# Selected configuration interaction with a rigorous bound on everything left out: 4 electrons in 5 orbitals of the molecule C=C=COCN with its C2–C3 bond stretched to 2.55 Å

The molecule C₄H₇NO (SMILES C=C=COCN, with its heavy atoms numbered from the left), with its C2–C3 bond stretched from 1.30 to 2.55 Å. Its heavy atoms lie in the xy plane. Bond lengths in Å: C1–C2 1.30. We keep 4 electrons in 5 localized RHF/6-31G orbitals, and freeze the other 42. Filled in the mean field: 1 = sp(C2), 2 = π(C1–C2). Empty: 3 = pz(C2), 4 = π*(C1–C2), 5 = p(C3). The exchange integrals (pq|pq) listed below are rounded up, to keep the repulsion positive.

H = Σ h_pq E_pq + ½ Σ (pq|rs) (E_pq E_rs − δ_qr E_ps), where E_pq = a†_p↑ a_q↑ + a†_p↓ a_q↓. It is defined by these rounded integrals, in millihartree, with h_pq = h_qp and (pq|rs) = (qp|rs) = (rs|pq). Any others are zero.
h11 = −1876, h22 = −1615, h33 = −1635, h44 = −1386, h55 = −745, h15 = 186, h24 = 222, h25 = −2, h45 = −1
(11|11) = 612, (11|22) = 378, (11|33) = 520, (11|44) = 430, (11|55) = 320, (22|22) = 459, (22|33) = 415, (22|44) = 470, (22|55) = 194, (33|33) = 575, (33|44) = 452, (33|55) = 261, (44|44) = 506, (44|55) = 210, (55|55) = 609
(12|12) = 31, (13|13) = 77, (14|14) = 53, (15|15) = 45, (23|23) = 14, (24|24) = 142, (25|25) = 3, (34|34) = 19, (35|35) = 8, (45|45) = 5
(11|15) = −84, (11|24) = −134, (11|25) = 1, (22|15) = −54, (22|24) = 7, (22|25) = 1, (33|12) = −1, (33|15) = −80, (33|24) = −103, (33|25) = 1, (33|45) = −1, (44|12) = −1, (44|14) = 1, (44|15) = −66, (44|24) = −12, (44|25) = 1, (44|45) = −1, (55|12) = −1, (55|14) = 1, (55|15) = 65, (55|24) = −48, (55|45) = −1
(12|14) = −39, (12|24) = 1, (12|25) = −7, (12|45) = 10, (13|35) = −20, (14|24) = −1, (14|25) = 9, (14|45) = −14, (15|24) = 27, (23|34) = −14, (24|45) = 1, (25|45) = −3

Proved bounds are rounded outwards, and the gaps between them come from the printed numbers. Means, estimates and other approximate numbers below are rounded one at a time, so a list of them can miss its exact total in the last digit, and one that shows as zero may just be small.

Let E be the lowest energy of 4 electrons with total spin 0. Diagonalizing H among a few configurations gives an upper bound, and second-order perturbation theory estimates what the others add. The aim is to turn that estimate into a lower bound, without using any matrix element between two of the others. Write n1 = E_11, T12 = E_12 + E_21 and so on.

## A cheap bound that depends only on the occupations

Let δn = n − (2, 2, 0, 0, 0), and let X_pq be δn_p for p = q and T_pq for p < q. Let W = ½ Σ (pq|rs) X_pq X_rs, summed over p ≤ q and r ≤ s. Then H − W is a one-electron operator, which is h plus the mean field's Hartree potential, less its Hartree energy and the self-interaction ½ Σ (pr|rq) E_pq:
H − W = −4795 − 305 δn1 − 265.5 δn2 − 111.5 δn3 + 51.5 δn4 − 52 δn5 + 0.5 T12 − T14 − 60 T15 − 1.5 T24 + T25
Completing the square on each T in W leaves a screened repulsion between the δn alone. Rounded, with its diagonal lowered until an exact Cholesky factorization shows that W − W′ is a sum of squares, it is
W′ = 198 δn1² + 189.5 δn2² + 203 δn3² + 200 δn4² + 226.5 δn5² + 302 δn1 δn2 + 334 δn1 δn3 + 325 δn1 δn4 + 384 δn1 δn5 + 336 δn2 δn3 + 382 δn2 δn4 + 299 δn2 δn5 + 346 δn3 δn4 + 338 δn3 δn5 + 324 δn4 δn5
Squaring a_p ± a_q and its adjoint shows that ±T_pq is at most n_p + n_q, at most 4 − n_p − n_q, and so at most 2. Bound each T in H − W by the first of these if the mean field puts fewer than two electrons in p and q, by the second if it puts more, and otherwise by 2. Then H ≥ M, where
M = −4922 − 304.5 δn1 − 265 δn2 − 111.5 δn3 + 51.5 δn4 − 52 δn5 + W′

From here on, write the occupations in a row, and measure energies from that of the mean-field determinant 22000, which is −4461. M is −461 there, so it is a poor bound by itself. But it is positive for most occupations, and only seven of the 45 ways to occupy the orbitals with this spin have M ≤ 0:
22000: −461, 21100: −251, 21010: −137, 21001: −131, 12100: −201, 12010: −32, 12001: −168

## Completing the square on the coupling

Let P project on some chosen occupations, with all their spin couplings, and Q on the rest. Take an energy L below the M of all the rest, and let D = Q (M − L) Q and C = Q H P. Then
H − L = (D + C)† D⁻¹ (D + C) + Q (H − M) Q + [P (H − L) P − C† D⁻¹ C].
The first two terms are nonnegative, so E ≥ L whenever the small matrix in brackets is. That matrix is second-order perturbation theory, with M in its denominators in place of the true energies. In each round below, the matrix in brackets was checked to be positive in exact arithmetic, and the upper bound, which is the lowest eigenvalue of PHP rounded up, was checked too. We stop if the two bounds differ by less than 1 millihartree plus 12% of the upper bound's size. Start with P as the occupations just listed.

## Round 1

P has seven states. The upper bound is 0.0, and the highest L that works is −108.9. The lowest eigenvector x of the matrix in brackets has its main weights of about 0.99 on 22000.
For the main occupations outside P, the table shows the length v of the part of Hx that has them, the mean energy H̄ of that part, and how much it lowers the energy of x in perturbation theory and in the bound. The table has up to ten of them, those for which its last column is largest.

| occupations | v | H̄ | M | v²/(H̄ − L) | v²/(M − L) |
| --- | --- | --- | --- | --- | --- |
| 20200 | 14.5 | 552 | 72 | 0.3 | 1.2 |
| 20020 | 142.1 | 669 | 202 | 26.0 | 64.9 |
| 20002 | 4.0 | 1630 | 433 | 0.0 | 0.0 |
| 11011 | 57.6 | 937 | 158 | 3.2 | 12.4 |
| 10021 | 12.0 | 1161 | 499 | 0.1 | 0.2 |
| 02200 | 74.0 | 627 | 193 | 7.4 | 18.1 |
| 02020 | 49.4 | 1020 | 543 | 2.2 | 3.7 |
| 02002 | 64.5 | 1579 | 206 | 2.5 | 13.2 |
| 01210 | 2.1 | 1078 | 491 | 0.0 | 0.0 |
| 01012 | 2.9 | 1991 | 534 | 0.0 | 0.0 |

Summed over everything outside P, with unrounded values, the energy of x is lowered by about 41.6 in perturbation theory and by 113.9 in the bound.
In the table, the difference is largest for 20020, 11011, 02200 and 02002, so move those into P.

## Round 2

P has twelve states. The upper bound is −40.3, and the highest L that works is −45.8. The lowest eigenvector x of the matrix in brackets has its main weights of about 0.95 on 22000 and 0.04 on 20020.

Summed over everything outside P, with unrounded values, the energy of x is lowered by about 2.8 in perturbation theory and by 5.4 in the bound.
The two bounds are now close, so stop here.

## Result

So −4506.8 ≤ E ≤ −4501.3 is proved for this Hamiltonian. The window is 5.5 millihartree wide, against the 40.3 by which the upper bound lies below the mean-field determinant. Diagonalizing in floating point gives E ≈ −4504.2, which isn't part of the proof.

# The same method for one C–C σ bond and one C–O π bond of malonaldehyde enol with its O1–C2–C3–C4 dihedral at 90°

Malonaldehyde enol (C₃H₄O₂, SMILES O=C/C=C\O, with its heavy atoms numbered from the left), turned about its C2–C3 bond so that the dihedral O1–C2–C3–C4 is 90° (from 180°). Bond lengths in Å: O1–C2 1.21; C2–C3 1.45. We keep 4 electrons in 4 localized RHF/6-31G orbitals, and freeze the other 34. Filled in the mean field: 1 = σ(C2–C3), 2 = π(O1–C2). Empty: 3 = π*(O1–C2), 4 = σ*(C2–C3). The exchange integrals (pq|pq) listed below are rounded up, to keep the repulsion positive.

H = Σ h_pq E_pq + ½ Σ (pq|rs) (E_pq E_rs − δ_qr E_ps), where E_pq = a†_p↑ a_q↑ + a†_p↓ a_q↓. It is defined by these rounded integrals, in units of 10 millihartree, with h_pq = h_qp and (pq|rs) = (qp|rs) = (rs|pq). Any others are zero.
h11 = −228, h22 = −181, h33 = −155, h44 = −119, h14 = −14, h23 = 9
(11|11) = 72, (11|22) = 36, (11|33) = 45, (11|44) = 66, (22|22) = 56, (22|33) = 53, (22|44) = 37, (33|33) = 57, (33|44) = 45, (44|44) = 65
(12|12) = 2, (13|13) = 3, (14|14) = 16, (23|23) = 17, (24|24) = 1, (34|34) = 3
(11|14) = 1, (11|23) = −10, (22|14) = 7, (22|23) = 9, (33|14) = 10, (44|23) = −9
(12|13) = −2, (12|24) = 1, (12|34) = −2, (13|24) = −1, (13|34) = 2, (14|23) = −3, (24|34) = −1

Let E be the lowest energy of 4 electrons with total spin 0.

## A cheap bound that depends only on the occupations

Let δn = n − (2, 2, 0, 0), and let X_pq be δn_p for p = q and T_pq for p < q. Let W = ½ Σ (pq|rs) X_pq X_rs, summed over p ≤ q and r ≤ s. Then H − W is a one-electron operator, which is h plus the mean field's Hartree potential, less its Hartree energy and the self-interaction ½ Σ (pr|rq) E_pq:
H − W = −587 − 58.5 δn1 − 35 δn2 + δn3 + 44.5 δn4 + 4 T23
Completing the square on each T in W leaves a screened repulsion between the δn alone. Rounded, with its diagonal lowered until an exact Cholesky factorization shows that W − W′ is a sum of squares, it is
W′ = 32 δn1² + 22 δn2² + 24.5 δn3² + 29 δn4² + 42 δn1 δn2 + 45 δn1 δn3 + 61 δn1 δn4 + 47 δn2 δn3 + 43 δn2 δn4 + 46 δn3 δn4
Squaring a_p ± a_q and its adjoint shows that ±T_pq is at most n_p + n_q, at most 4 − n_p − n_q, and so at most 2. Bound each T in H − W by the first of these if the mean field puts fewer than two electrons in p and q, by the second if it puts more, and otherwise by 2. Then H ≥ M, where
M = −595 − 58.5 δn1 − 35 δn2 + δn3 + 44.5 δn4 + W′

From here on, write the occupations in a row, and measure energies from that of the mean-field determinant 2200, which is −550. M is −45 there, so it is a poor bound by itself. But it is positive for most occupations, and only two of the 19 ways to occupy the orbitals with this spin have M ≤ 0:
2200: −45, 2110: −9.5

## Completing the square on the coupling

In each round below, the matrix in brackets was checked to be positive in exact arithmetic, and the upper bound, which is the lowest eigenvalue of PHP rounded up, was checked too. Start with P as the occupations just listed.

## Round 1

P has two states. The upper bound is 0.00, and the highest L that works is −10.59. The lowest eigenvector x of the matrix in brackets has its main weights of about 0.99 on 2200.

| occupations | v | H̄ | M | v²/(H̄ − L) | v²/(M − L) |
| --- | --- | --- | --- | --- | --- |
| 2020 | 18.20 | 87.0 | 25 | 3.39 | 9.31 |
| 2002 | 1.14 | 225.0 | 146 | 0.01 | 0.01 |
| 1201 | 0.40 | 122.0 | 58 | 0.00 | 0.00 |
| 1111 | 5.64 | 171.9 | 93.5 | 0.17 | 0.31 |
| 1021 | 0.51 | 206.0 | 128 | 0.00 | 0.00 |
| 0220 | 2.70 | 169.0 | 120 | 0.04 | 0.06 |
| 0202 | 15.92 | 217.0 | 161 | 1.11 | 1.48 |
| 0112 | 1.62 | 271.0 | 196.5 | 0.01 | 0.01 |

Summed over everything outside P, with unrounded values, the energy of x is lowered by about 4.74 in perturbation theory and by 11.17 in the bound.
In the table, the difference is largest for 2020, so move that into P.

## Round 2

P has three states. The upper bound is −3.29, and the highest L that works is −5.13. The lowest eigenvector x of the matrix in brackets has its main weights of about 0.96 on 2200 and 0.04 on 2020.

| occupations | v | H̄ | M | v²/(H̄ − L) | v²/(M − L) |
| --- | --- | --- | --- | --- | --- |
| 2002 | 0.47 | 225.0 | 146 | 0.00 | 0.00 |
| 1201 | 0.16 | 122.0 | 58 | 0.00 | 0.00 |
| 1111 | 4.92 | 164.7 | 93.5 | 0.14 | 0.25 |
| 1021 | 1.13 | 206.0 | 128 | 0.01 | 0.01 |
| 0220 | 2.45 | 169.0 | 120 | 0.03 | 0.05 |
| 0202 | 15.70 | 217.0 | 161 | 1.11 | 1.48 |
| 0112 | 0.66 | 271.0 | 196.5 | 0.00 | 0.00 |
| 0022 | 3.01 | 298.0 | 231 | 0.03 | 0.04 |

Summed over everything outside P, with unrounded values, the energy of x is lowered by about 1.33 in perturbation theory and by 1.83 in the bound.
In the table, the difference is largest for 1111 and 0202, so move those into P.

## Round 3

P has six states. The upper bound is −4.55, and the highest L that works is −4.71. The lowest eigenvector x of the matrix in brackets has its main weights of about 0.96 on 2200 and 0.04 on 2020.

Summed over everything outside P, with unrounded values, the energy of x is lowered by about 0.11 in perturbation theory and by 0.15 in the bound.
The two bounds are now close, so stop here.

## Result

So −554.71 ≤ E ≤ −554.55 is proved for this Hamiltonian. The window is 0.16 wide (about 1.6 millihartree), against the 4.55 by which the upper bound lies below the mean-field determinant. Diagonalizing in floating point gives E ≈ −554.66, which isn't part of the proof.

# The same method for one C–C σ bond and one C–O π bond of malonaldehyde enol with its O1–C2–C3–C4 dihedral at 0°

Malonaldehyde enol (C₃H₄O₂, SMILES O=C/C=C\O, with its heavy atoms numbered from the left), turned about its C2–C3 bond so that the dihedral O1–C2–C3–C4 is 0° (from 180°). Bond lengths in Å: O1–C2 1.21; C2–C3 1.45. We keep 4 electrons in 4 localized RHF/6-31G orbitals, and freeze the other 34. Filled in the mean field: 1 = σ(C2–C3), 2 = π(O1–C2). Empty: 3 = π*(O1–C2), 4 = σ*(C2–C3). The exchange integrals (pq|pq) listed below are rounded up, to keep the repulsion positive.

H = Σ h_pq E_pq + ½ Σ (pq|rs) (E_pq E_rs − δ_qr E_ps), where E_pq = a†_p↑ a_q↑ + a†_p↓ a_q↓. It is defined by these rounded integrals, in millihartree, with h_pq = h_qp and (pq|rs) = (qp|rs) = (rs|pq). Any others are zero.
h11 = −2253, h22 = −1794, h33 = −1512, h44 = −1162, h14 = −133, h23 = 61
(11|11) = 724, (11|22) = 347, (11|33) = 456, (11|44) = 657, (22|22) = 582, (22|33) = 501, (22|44) = 358, (33|33) = 538, (33|44) = 462, (44|44) = 648
(12|12) = 10, (13|13) = 26, (14|14) = 152, (23|23) = 147, (24|24) = 9, (34|34) = 28
(11|14) = 7, (11|23) = −91, (22|14) = 67, (22|23) = 107, (33|14) = 90, (33|23) = −11, (44|14) = 2, (44|23) = −83
(12|13) = −15, (12|24) = 8, (12|34) = −15, (13|24) = −13, (13|34) = 23, (14|23) = −28, (24|34) = −13

Let E be the lowest energy of 4 electrons with total spin 0.

## A cheap bound that depends only on the occupations

Let δn = n − (2, 2, 0, 0), and let X_pq be δn_p for p = q and T_pq for p < q. Let W = ½ Σ (pq|rs) X_pq X_rs, summed over p ≤ q and r ≤ s. Then H − W is a one-electron operator, which is h plus the mean field's Hartree potential, less its Hartree energy and the self-interaction ½ Σ (pr|rq) E_pq:
H − W = −5754 − 567 δn1 − 310 δn2 + 32.5 δn3 + 449.5 δn4 − 5 T14 + 59 T23
Completing the square on each T in W leaves a screened repulsion between the δn alone. Rounded, with its diagonal lowered until an exact Cholesky factorization shows that W − W′ is a sum of squares, it is
W′ = 333 δn1² + 225.5 δn2² + 241.5 δn3² + 299.5 δn4² + 419 δn1 δn2 + 455 δn1 δn3 + 605 δn1 δn4 + 457 δn2 δn3 + 427 δn2 δn4 + 464 δn3 δn4
Squaring a_p ± a_q and its adjoint shows that ±T_pq is at most n_p + n_q, at most 4 − n_p − n_q, and so at most 2. Bound each T in H − W by the first of these if the mean field puts fewer than two electrons in p and q, by the second if it puts more, and otherwise by 2. Then H ≥ M, where
M = −5882 − 567 δn1 − 310 δn2 + 32.5 δn3 + 449.5 δn4 + W′

From here on, write the occupations in a row, and measure energies from that of the mean-field determinant 2200, which is −5420. M is −462 there, so it is a poor bound by itself. But it is positive for most occupations, and only two of the 19 ways to occupy the orbitals with this spin have M ≤ 0:
2200: −462, 2110: −109.5

## Completing the square on the coupling

In each round below, the matrix in brackets was checked to be positive in exact arithmetic, and the upper bound, which is the lowest eigenvalue of PHP rounded up, was checked too. Start with P as the occupations just listed.

## Round 1

P has two states. The upper bound is 0.0, and the highest L that works is −87.2. The lowest eigenvector x of the matrix in brackets has its main weights of about 0.98 on 2200 and 0.02 on 2110.

| occupations | v | H̄ | M | v²/(H̄ − L) | v²/(M − L) |
| --- | --- | --- | --- | --- | --- |
| 2020 | 167.4 | 924 | 263 | 27.7 | 80.0 |
| 2002 | 11.3 | 2286 | 1449 | 0.1 | 0.1 |
| 1201 | 5.4 | 1199 | 582 | 0.0 | 0.0 |
| 1111 | 51.8 | 1625 | 935.5 | 1.6 | 2.6 |
| 1021 | 5.6 | 2110 | 1309 | 0.0 | 0.0 |
| 0220 | 23.0 | 1638 | 1215 | 0.3 | 0.4 |
| 0202 | 150.7 | 2152 | 1681 | 10.1 | 12.8 |
| 0112 | 20.0 | 2689 | 2035.5 | 0.1 | 0.2 |

Summed over everything outside P, with unrounded values, the energy of x is lowered by about 40.0 in perturbation theory and by 96.3 in the bound.
In the table, the difference is largest for 2020, so move that into P.

## Round 2

P has three states. The upper bound is −24.1, and the highest L that works is −40.1. The lowest eigenvector x of the matrix in brackets has its main weights of about 0.97 on 2200 and 0.03 on 2020.

| occupations | v | H̄ | M | v²/(H̄ − L) | v²/(M − L) |
| --- | --- | --- | --- | --- | --- |
| 2002 | 5.3 | 2286 | 1449 | 0.0 | 0.0 |
| 1201 | 2.0 | 1199 | 582 | 0.0 | 0.0 |
| 1111 | 45.9 | 1560 | 935.5 | 1.3 | 2.2 |
| 1021 | 4.9 | 2110 | 1309 | 0.0 | 0.0 |
| 0220 | 23.0 | 1638 | 1215 | 0.3 | 0.4 |
| 0202 | 149.9 | 2152 | 1681 | 10.3 | 13.1 |
| 0112 | 7.6 | 2689 | 2035.5 | 0.0 | 0.0 |
| 0022 | 24.2 | 3050 | 2410 | 0.2 | 0.2 |

Summed over everything outside P, with unrounded values, the energy of x is lowered by about 12.1 in perturbation theory and by 15.9 in the bound.
In the table, the difference is largest for 1111 and 0202, so move those into P.

## Round 3

P has six states. The upper bound is −35.7, and the highest L that works is −36.8. The lowest eigenvector x of the matrix in brackets has its main weights of about 0.97 on 2200 and 0.03 on 2020.

Summed over everything outside P, with unrounded values, the energy of x is lowered by about 0.8 in perturbation theory and by 1.0 in the bound.
The two bounds are now close, so stop here.

## Result

So −5456.8 ≤ E ≤ −5455.7 is proved for this Hamiltonian. The window is 1.1 millihartree wide, against the 35.7 by which the upper bound lies below the mean-field determinant. Diagonalizing in floating point gives E ≈ −5456.5, which isn't part of the proof.